A ladder of bounds on the lowest ¹Ag, ³B₃u and ³B₂u levels of He₄⁶⁺ (75° rhombus, R = 1.25 bohr)

Two electrons move in the continuum around fixed nuclei: He(1), He(2), He(3) and He(4) go round a rhombus of side R, whose angle at He(1) is 75°, where R = 1.25. In atomic units Ĥ = h₁ + h₂ + 1/r₁₂, with h = −∇²/2 − 2/r_He(1) − 2/r_He(2) − 2/r_He(3) − 2/r_He(4). Energies omit the nuclear repulsion, 4·4/1.25 + 4/1.522 + 4/1.983 ≈ 17.445. The point group is D2h, with He(1) at (0.99, 0, 0), He(2) at (0, 0.76, 0), He(3) at (−0.99, 0, 0) and He(4) at (0, −0.76, 0). In each of the sectors ¹Ag (totally symmetric), ³B₃u (transforming like x) and ³B₂u (transforming like y), the levels are E₀ ≤ E₁ ≤ …, with each multiplet counted once. Enclose E₀.

Bounds are rounded outwards (lower ones and ρ down, upper ones up). Percentage gaps come from the printed numbers.

The simplest bound unites the centres. With the hydrogen-like g_A = −∇²/2 − 8/r_A, h = (1/4)g_He(1) + (1/4)g_He(2) + (1/4)g_He(3) + (1/4)g_He(4), so dropping the repulsion and filling each g's shells gives at least −64 for singlets (1s²) and −40 for triplets (1s 2s). The states of h below −2.6 are counted by the eigenvalues above 1 of its Birman–Schwinger kernel. Expanding that in 1540 Sturmians, with a bound on the rest, shows that eigenvalue number 13 is at most 0.951, so there are only 12: 4×ag + 2×b₃u + 2×b₂u + b₁u + b₁g + b₂g + b₃g. Gaussian orbitals |i⟩ approximate those, and b₁u + 2×b₃u + 3×ag + 2×b₂u + b₁g + b₂g + b₃g more, marked °, allow for correlation. Bounds on their residuals prove h ≥ Σ eᵢ|i⟩⟨i| − 2.6(1 − P), where P projects on all 23. These are the main ones used below, with their radius about the centre of charge, their mean inverse distance from each kind of centre (which shows where they sit) and their e:

orbital | √⟨r²⟩ | ⟨1/r_He(1)⟩ | ⟨1/r_He(2)⟩ | e
1ag | 0.892 | 1.06 | 1.27 | −7.356
1b₃u | 1.14 | 1.43 | 0.83 | −5.943
1b₂u | 1.04 | 0.78 | 1.54 | −5.850
2ag | 1.26 | 1.25 | 1.04 | −4.671
3ag | 1.7 | 0.65 | 0.77 | −3.497
2b₂u | 2.2 | 0.51 | 0.68 | −2.804
2b₃u | 2.3 | 0.62 | 0.51 | −2.753
3b₃u° | 1.2 | 1.24 | 0.90 | −2.159

¹Ag has 7·8/2 (ag⊗ag) + 4·5/2 (b₃u⊗b₃u) + 4·5/2 (b₂u⊗b₂u) + 2·3/2 (b₁u⊗b₁u) + 2·3/2 (b₁g⊗b₁g) + 2·3/2 (b₂g⊗b₂g) + 2·3/2 (b₃g⊗b₃g) = 60 configurations. ³B₃u has 7·4 (ag⊗b₃u) + 4·2 (b₂u⊗b₁g) + 2·2 (b₁u⊗b₂g) = 40 configurations. ³B₂u has 7·4 (ag⊗b₂u) + 4·2 (b₃u⊗b₁g) + 2·2 (b₁u⊗b₃g) = 40 configurations. Without repulsion a configuration has its bare energy, the sum of its e. A state with an electron outside P is only known to lie above −7.356 − 2.6 = −9.956, a ceiling on every bound from these orbitals. Bazley's projection restores part of the repulsion: by Cauchy–Schwarz, 1/r₁₂ is at least the operator that is (Q r₁₂ Q)⁻¹ on a set Q of configurations and 0 elsewhere, so that replacement lowers every level.

Alone in Q, a configuration is lifted by 1/⟨r₁₂⟩, which is less than its true ⟨1/r₁₂⟩, while the others stay at their bare energies. The lowest few are:

sector | configuration | bare | ⟨r₁₂⟩ | bare + 1/⟨r₁₂⟩ | ⟨1/r₁₂⟩
¹Ag | (1ag)² | −7.356 − 7.356 = −14.712 | 1.161 | −13.85 | 1.11
¹Ag | 1ag 2ag | −7.356 − 4.671 = −12.027 | 1.387 | −11.31 | 1.03
¹Ag | (1b₃u)² | −5.943 − 5.943 = −11.886 | 1.442 | −11.19 | 1.03
¹Ag | (1b₂u)² | −5.850 − 5.850 = −11.700 | 1.324 | −10.94 | 1.09
³B₃u | 1ag 1b₃u | −7.356 − 5.943 = −13.299 | 1.584 | −12.67 | 0.713
³B₃u | 1b₃u 2ag | −5.943 − 4.671 = −10.614 | 1.889 | −10.08 | 0.624
³B₃u | 1ag 2b₃u | −7.356 − 2.753 = −10.109 | 2.299 | −9.67 | 0.513
³B₃u | 1ag 3b₃u° | −7.356 − 2.159 = −9.515 | 1.425 | −8.81 | 0.829
³B₂u | 1ag 1b₂u | −7.356 − 5.850 = −13.206 | 1.505 | −12.54 | 0.747
³B₂u | 1b₂u 2ag | −5.850 − 4.671 = −10.521 | 1.647 | −9.91 | 0.682
³B₂u | 1ag 2b₂u | −7.356 − 2.804 = −10.160 | 2.208 | −9.71 | 0.536
³B₂u | 1b₂u 3ag | −5.850 − 3.497 = −9.347 | 1.959 | −8.84 | 0.649

With Q made of all configurations of the lowest orbitals (16 s in all), each sector's first two levels are bounded as follows:

orbitals | size of Q in ¹Ag | E₀ ≥ | E₁ ≥ | size of Q in ³B₃u | E₀ ≥ | E₁ ≥ | size of Q in ³B₂u | E₀ ≥ | E₁ ≥
1 | 1 | −13.851 | −12.027 | 0 | −13.299 | −10.614 | 0 | −13.206 | −10.521
2 | 2 | −13.828 | −12.027 | 1 | −12.668 | −10.614 | 0 | −13.206 | −10.521
3 | 3 | −13.802 | −12.027 | 1 | −12.668 | −10.614 | 1 | −12.542 | −10.521
4 | 5 | −13.794 | −11.402 | 2 | −12.651 | −10.109 | 2 | −12.541 | −10.160
6 | 9 | −13.766 | −11.396 | 3 | −12.642 | −10.109 | 3 | −12.520 | −10.160
9 | 15 | −13.764 | −11.396 | 6 | −12.637 | −10.109 | 5 | −12.516 | −10.160
12 | 20 | −13.759 | −11.393 | 11 | −12.631 | −10.051 | 11 | −12.509 | ceiling
17 | 39 | −13.734 | −11.370 | 23 | −12.622 | −10.024 | 23 | −12.496 | ceiling
23 | 60 | −13.721 | −11.366 | 40 | −12.611 | −10.013 | 40 | −12.483 | ceiling

For a normalized ψ of K symmetrized correlated Gaussians, λ = ⟨Ĥ⟩ is an upper bound and r = (Ĥ − λ)ψ is the residual. If λ < ρ ≤ E₁, then (Ĥ − E₀)(Ĥ − ρ) ≥ 0, which gives Temple's E₀ ≥ λ − ‖r‖²/(ρ − λ). Even with half its kinetic energy, h is certified to stay above −9.5. So with T the electrons' kinetic energy and any s > 0, Ĥ + c ≥ (T + s)/2 for c = 19 + s/2. Dividing the product by Ĥ + c discounts the residual's short wavelengths, and gives the weighted bound E₀ ≥ λ − μ(ρ + c)/(ρ − λ) for a certified μ ≥ 2⟨r|(T + s)⁻¹|r⟩. Both norms are rounded up far enough to cover the rounding of λ.

¹Ag has ρ = −11.366, s = 2 and c = 20:

K | λ | ‖r‖² | μ | Temple's bound | weighted bound | seconds
2 | −13.449 | 10.2 | 0.463 | −18.35 | −15.369 | 0.2
4 | −13.603 | 7.87 | 0.177 | −17.13 | −14.287 | 0.3
8 | −13.652 | 6.39 | 0.0759 | −16.45 | −13.939 | 0.7
16 | −13.6779 | 3.25 | 0.0171 | −15.09 | −13.7418 | 1.6
32 | −13.6834 | 1.60 | 0.00276 | −14.374 | −13.6937 | 3.8
64 | −13.68435 | 0.659 | 0.000312 | −13.969 | −13.68552 | 11
128 | −13.684453 | 0.277 | 3.03×10⁻⁵ | −13.804 | −13.684566 | 42

In the last row ρ − λ = 2.318453, so the weighted bound subtracts 3.03×10⁻⁵·8.634/2.318453 ≤ 0.000113.

³B₃u has ρ = −10.013, s = 5 and c = 21.5:

K | λ | ‖r‖² | μ | Temple's bound | weighted bound | seconds
2 | −12.384 | 10.8 | 0.344 | −16.94 | −14.051 | 0.2
4 | −12.535 | 8.02 | 0.121 | −15.72 | −13.087 | 0.3
8 | −12.582 | 4.59 | 0.0351 | −14.37 | −12.739 | 0.8
16 | −12.5964 | 3.15 | 0.00916 | −13.82 | −12.6372 | 1.7
32 | −12.60000 | 1.40 | 0.00140 | −13.142 | −12.60622 | 3.9
64 | −12.600522 | 0.522 | 0.000149 | −12.803 | −12.601184 | 12
128 | −12.6005746 | 0.224 | 1.71×10⁻⁵ | −12.6872 | −12.6006506 | 39

In the last row ρ − λ = 2.5875746, so the weighted bound subtracts 1.71×10⁻⁵·11.487/2.5875746 ≤ 0.0000760.

³B₂u has ρ = −9.956, s = 5 and c = 21.5:

K | λ | ‖r‖² | μ | Temple's bound | weighted bound | seconds
2 | −12.293 | 11.1 | 0.284 | −17.05 | −13.696 | 0.2
4 | −12.413 | 7.92 | 0.108 | −15.64 | −12.921 | 0.3
8 | −12.453 | 5.44 | 0.0384 | −14.64 | −12.631 | 0.8
16 | −12.4691 | 2.73 | 0.00911 | −13.56 | −12.5110 | 1.8
32 | −12.47261 | 1.48 | 0.00137 | −13.061 | −12.47890 | 4.3
64 | −12.473114 | 0.500 | 0.000165 | −12.672 | −12.473871 | 12
128 | −12.4731723 | 0.212 | 1.79×10⁻⁵ | −12.5574 | −12.4732544 | 39

In the last row ρ − λ = 2.5171723, so the weighted bound subtracts 1.79×10⁻⁵·11.544/2.5171723 ≤ 0.0000821.

Here are the lower bounds together. In brackets is each one's gap to the best upper bound, relative to the ionization energy (the ion's ground energy, from a separate trial function, less this level's upper bound: −7.355 + 13.684 = 6.329 for ¹Ag, −7.355 + 12.600 = 5.245 for ³B₃u, −7.355 + 12.473 = 5.118 for ³B₂u).

method | ¹Ag | ³B₃u | ³B₂u
united centres | −64 (795%) | −40 (522%) | −40 (538%)
bare | −14.712 (16%) | −13.299 (13%) | −13.206 (14%)
Bazley, one configuration | −13.851 (2.6%) | −12.668 (1.3%) | −12.542 (1.3%)
Bazley, 23 orbitals | −13.721 (0.58%) | −12.611 (0.20%) | −12.483 (0.19%)
Temple | −13.804 (1.9%) | −12.6872 (1.7%) | −12.5574 (1.6%)
weighted | −13.684566 (0.0018%) | −12.6006506 (0.0014%) | −12.4732544 (0.0016%)
E₀ ∈ | [−13.684566, −13.684453] | [−12.6006506, −12.6005746] | [−12.4732544, −12.4731723]

³B₃u − ¹Ag is in [1.0838024, 1.0839914], and the first row whose bound on ³B₃u proves that order is "bare". ³B₂u − ¹Ag is in [1.2111986, 1.2113937], and the first row whose bound on ³B₂u proves that order is "bare". Adding at least 17.445 for the centres puts ¹Ag above 3.760, at least 7.760 above separated ground-state He⁺ + He⁺ + He²⁺ + He²⁺ (−2 − 2 = −4). Adding at least 17.445 for the centres puts ³B₃u above 4.844, at least 8.844 above separated ground-state He⁺ + He⁺ + He²⁺ + He²⁺. The lowest triplet is ³B₃u, as the same methods give ³B₂u ≥ −12.4732544, ³Ag ≥ −11.292, ³B₁g ≥ −11.054 and at least −10.906 in every other sector. The last trial functions have these means, which are not bounds (Σ runs over the electrons, and equivalent centres are averaged):

state | kinetic energy | r₁₂ | 1/r₁₂ | Σ1/r_He(1) | Σ1/r_He(2)
¹Ag | 3.801 | 1.30 | 0.952 | 2.129 | 2.480
³B₃u | 4.909 | 1.65 | 0.678 | 2.500 | 2.047
³B₂u | 5.233 | 1.56 | 0.716 | 1.820 | 2.785